Heisenberg network of six spins with a mode that reaches three spins

With Pauli matrices X, Y, Z, and no cut-off on the quanta, whose energy is the unit,
H = h + a†a + gV(a + a†), g = 0.6,
h = 0.5(X₁ + X₂ + X₃ + X₄ + X₅ + X₆) + X₁X₂ + Y₁Y₂ + Z₁Z₂ + X₁X₃ + Y₁Y₃ + Z₁Z₃ + X₁X₆ + Y₁Y₆ + Z₁Z₆ + X₂X₃ + Y₂Y₃ + Z₂Z₃ + X₂X₄ + Y₂Y₄ + Z₂Z₄ + X₂X₆ + Y₂Y₆ + Z₂Z₆ + X₃X₄ + Y₃Y₄ + Z₃Z₄ + X₃X₅ + Y₃Y₅ + Z₃Z₅ + X₄X₅ + Y₄Y₅ + Z₄Z₅ + X₅X₆ + Y₅Y₆ + Z₅Z₆,
V = Z₁ + Z₅ + Z₆.
Enclose the lowest energy E.

Bounds are rounded outwards (lower ones down, upper ones up). Gaps come from the printed numbers.

h has the lowest level −12.1396. With |A|² = A†A, dropping |a + gV|² leaves h − 0.36V² ≥ −12.607, where
V² = 3 + 2(Z₁Z₅ + Z₁Z₆ + Z₅Z₆).
The bound ignores the commutators
C = [h, V] = −i(Y₁ + Y₅ + Y₆) + 2i(X₁Y₂ − Y₁X₂ + X₁Y₃ − Y₁X₃ − X₂Y₆ + Y₂X₆ − X₃Y₅ + Y₃X₅ − X₄Y₅ + Y₄X₅),
D = [V, C] = −2(X₁ + X₅ + X₆) − 4(X₁X₂ + Y₁Y₂ + X₁X₃ + Y₁Y₃ + X₂X₆ + Y₂Y₆ + X₃X₅ + Y₃Y₅ + X₄X₅ + Y₄Y₅),
C†C = 43 + 8(X₂ + X₃) + 4X₄ − 8(Z₁Z₂ + Z₁Z₃ − X₁X₅ − X₁X₆ − X₂X₃ − Y₂Y₃ + Z₂Z₆ − X₃X₄ − Y₃Y₄ + Z₃Z₅ + Z₄Z₅) + 10(Y₁Y₅ + Y₁Y₆) + 2Y₅Y₆ − 4(X₁Y₂Y₅ − Y₁X₂Y₅ + X₁Y₂Y₆ + Y₁Y₂X₆ + X₁Y₃Y₅ + Y₁Y₃X₅ + X₁Y₃Y₆ − Y₁X₃Y₆ − Y₁X₄Y₅ + Y₁Y₄X₅ − X₂Y₅Y₆ + Y₂Y₅X₆ − X₃Y₅Y₆ + Y₃X₅Y₆ − X₄Y₅Y₆ + Y₄X₅Y₆) + 8(Y₁X₂Y₆ + Y₁X₃Y₅) − 8(X₁Y₂X₃Y₅ − X₁Y₂Y₃X₅ − Y₁X₂X₃Y₅ + Y₁X₂Y₃X₅ + X₁X₂Y₃Y₆ − X₁Y₂Y₃X₆ − Y₁X₂X₃Y₆ + Y₁Y₂X₃X₆ + X₁Y₂X₄Y₅ − X₁Y₂Y₄X₅ − Y₁X₂X₄Y₅ + Y₁X₂Y₄X₅ + X₁Y₃X₄Y₅ − X₁Y₃Y₄X₅ − Y₁X₃X₄Y₅ + Y₁X₃Y₄X₅ − X₂X₃Y₅Y₆ + X₂Y₃X₅Y₆ + Y₂X₃Y₅X₆ − Y₂Y₃X₅X₆ − X₂X₄Y₅Y₆ + X₂Y₄X₅Y₆ + Y₂X₄Y₅X₆ − Y₂Y₄X₅X₆).

Eigenstates have ⟨[H, Va]⟩ = ⟨(C − V)a − gV²⟩ = 0. Adding cg times this and its adjoint turns the square into |a + g(1 − c)V − gcC|², and leaves h − g²[(1 + c²)V² − c(1 − c)D + c²C†C]. Its lowest level, a lower bound on E for any c, is at least −12.450 at c = 0.03, −12.378 at 0.05, −12.307 at 0.1, −12.398 at 0.15 and −12.665 at 0.2 (near the best of eleven values tried, 20 ms in all). For c = 0.1 the operator is
h − 0.3636V² + 0.0324D − 0.0036C†C.

The adiabatic bound works with the coordinate q = (a + a†)/2 instead. The zero-point energy of an oscillator of frequency κ gives a†a ≥ (1 − κ²)q² − (1 − κ)/2, and what is left can be minimized at each q. The lowest level of h + 1.2qV is concave in q, so it lies above its chords, and its slope is at most 3.6 in size. At q = 0, ±0.4, …, ±2.4 it is at least −12.14, −12.196, −12.36, −12.625, −12.991, −13.503, −14.356. With κ = 0.7 the worst piece is −12.14 − 0.14q + 0.51q² − 0.15, at q ≈ 0.137, so E ≥ −12.300. A finer and wider grid gives −12.290 at κ = 0.7, and a coherent state at q = 0 gives E ≤ −12.139.

Ritz gives −12.2091 with 1 quantum, −12.21530 with 2 and −12.2160956 with 4. From below, E ≥ x if every 64×64 pivot Fₙ = h + n − x − (n + 1)g²VFₙ₊₁⁻¹V is positive, where a completed square shows Fₙ ≥ n/2 for large n. With that and Ritz at 24 quanta, E is in [−12.2161051, −12.2161050] (0.1 s). Relative to the shift from h's level (≈ 0.0765) the gaps are 511% (square), 119% (commutator) and 97% (adiabatic).

uncertified means | h | V² | D | C†C
lowest level at c = 0 | −12.10 | 1.40 | 17.14 | 65.94
at c = 0.1 | −12.13 | 1.30 | 16.46 | 66.98
Ritz state, with ⟨a†a⟩ ≈ 0.024 | −12.07 | 1.26 | 16.22 | 67.54

As g varies, with the lower bounds on the left:
g | square | commutator (c) | adiabatic (κ) | E | coherent state
0.15 | −12.168 | −12.150 (0.1) | −12.148 (0.985) | [−12.144, −12.143] | −12.139
0.3 | −12.251 | −12.180 (0.1) | −12.170 (0.94) | [−12.158, −12.157] | −12.139
0.45 | −12.395 | −12.231 (0.1) | −12.215 (0.85) | [−12.181, −12.180] | −12.139
0.6 | −12.607 | −12.307 (0.1) | −12.290 (0.7) | [−12.217, −12.216] | −12.139
0.9 | −13.358 | −12.633 (0.1) | −12.682 (0.05) | [−12.356, −12.355] | −12.191
1.2 | −17.665 | −17.332 (0.05) | −17.751 (0) | [−17.266, −17.265] | −17.250